A particle in a hexomino

· · A ·
B C D E
· F · ·

A to F are unit squares. Bound the lowest eigenvalue λ of the continuum −∇² in the lettered region, with ψ = 0 on its walls. Is the five-point finite-difference eigenvalue a bound here?

Bounds are rounded outwards (lower ones down, upper ones up). Gaps and percentages come from the printed bounds.

Enlarging the region lowers λ, so the enclosing 4×3 box gives λ ≥ π²(1/16 + 1/9) ≥ 1.713. Rounding it into a disc of the same area 6 also lowers it (Faber–Krahn), so λ ≥ 2.4048²π/6 ≥ 3.028. Along a wall-to-wall chord of length ℓ, the kinetic energy is at least π²/ℓ² per unit probability. Summed over the axis-parallel chords through a point, 1/ℓ² is 1/16 + 1/4 = 5/16 in C and D; 1/16 + 1 = 17/16 in B and E; 1/4 + 1 = 5/4 in A and F. So λ ≥ 5π²/16 ≥ 3.084.

The inscribed 4×1 rectangle BCDE gives λ ≤ 17π²/16 ≤ 10.49. A better trial state mixes the normalized ground states of three rectangles, each extended by zero: u₁ on BCDE (4×1, level 10.49), u₂ on AD (1×2, level 12.34) and u₃ on CF (1×2, level 12.34). Where they overlap, (∫uᵢuⱼ, ∫∇uᵢ·∇uⱼ) is (0.347, 1.08) for u₁u₂ and u₁u₃. These are rounded to the safe side, and ψ = 2u₁ + u₂ + u₃ has ∫ψ² ≥ 8.776 and ∫|∇ψ|² ≤ 75.28, so λ ≤ 8.578.

Hersch's method gives each shared edge its own number p, and adds p∫ψ² over that edge to the energy on one side and −p∫ψ² on the other, which changes nothing in total. Each square then separates into intervals with these Robin coefficients at their ends (∞ at walls), and λ is at least the lowest square's level. The table gives each interval's two coefficients and its ground state, with rounded constants and coordinates measured within the square, and adds up the exact levels, each rounded down.

square | x ends: ground state | y ends: ground state | level ≥
A | (∞, ∞): sin(πx) | (−1.9, ∞): sinh(1.80(1−y)) | 9.86 − 3.24 = 6.62
B | (∞, −1.9): sinh(1.80x) | (∞, ∞): sin(πy) | −3.24 + 9.86 = 6.62
C | (1.9, 0): cos(1.06(1−x)) | (1.9, ∞): sin(2.27(1−y)) | 1.12 + 5.14 = 6.26
D | (0, 1.9): cos(1.06x) | (∞, 1.9): sin(2.27y) | 1.12 + 5.14 = 6.26
E | (−1.9, ∞): sinh(1.80(1−x)) | (∞, ∞): sin(πy) | −3.24 + 9.86 = 6.62
F | (∞, ∞): sin(πx) | (∞, −1.9): sinh(1.80y) | 9.86 − 3.24 = 6.62

Hence λ ≥ 6.26, set by C and D. Subdividing tightens this. Each row below uses the optimal p on its grid for the lower bound, and Rayleigh–Ritz with piecewise biquadratic functions for the upper one. Graded parts grow as 1:3:5:… from both ends.

parts per side | numbers p | functions | lower | upper | gap/upper | time
1 | 5 | 11 | 6.35 | 7.58 | 16% | 7 ms
2 equal | 34 | 69 | 6.65 | 7.47 | 11% | 10 ms
4 equal | 164 | 329 | 6.99 | 7.39 | 5.4% | 20 ms
8 equal | 712 | 1425 | 7.18 | 7.37 | 2.6% | 80 ms
8 graded | 712 | 1425 | 7.261 | 7.347 | 1.2% | 80 ms
16 graded | 2960 | 5921 | 7.318 | 7.343 | 0.34% | 0.4 s

The certificate's 6.26 closes 75% of the gap between the chords' 3.084 and the upper bound 7.343.

On a box, the five-point Laplacian always underestimates λ. On this region it gives, in floating point:

spacing | inner points | eigenvalue | verdict
1/2 | 11 | 7.457 | too high
1/3 | 34 | 7.626 | too high
1/4 | 69 | 7.604 | too high
1/6 | 175 | 7.533 | too high
1/8 | 329 | 7.486 | too high
1/12 | 781 | 7.434 | too high
1/16 | 1425 | 7.408 | too high
1/24 | 3289 | 7.383 | too high

So it is not a lower bound here.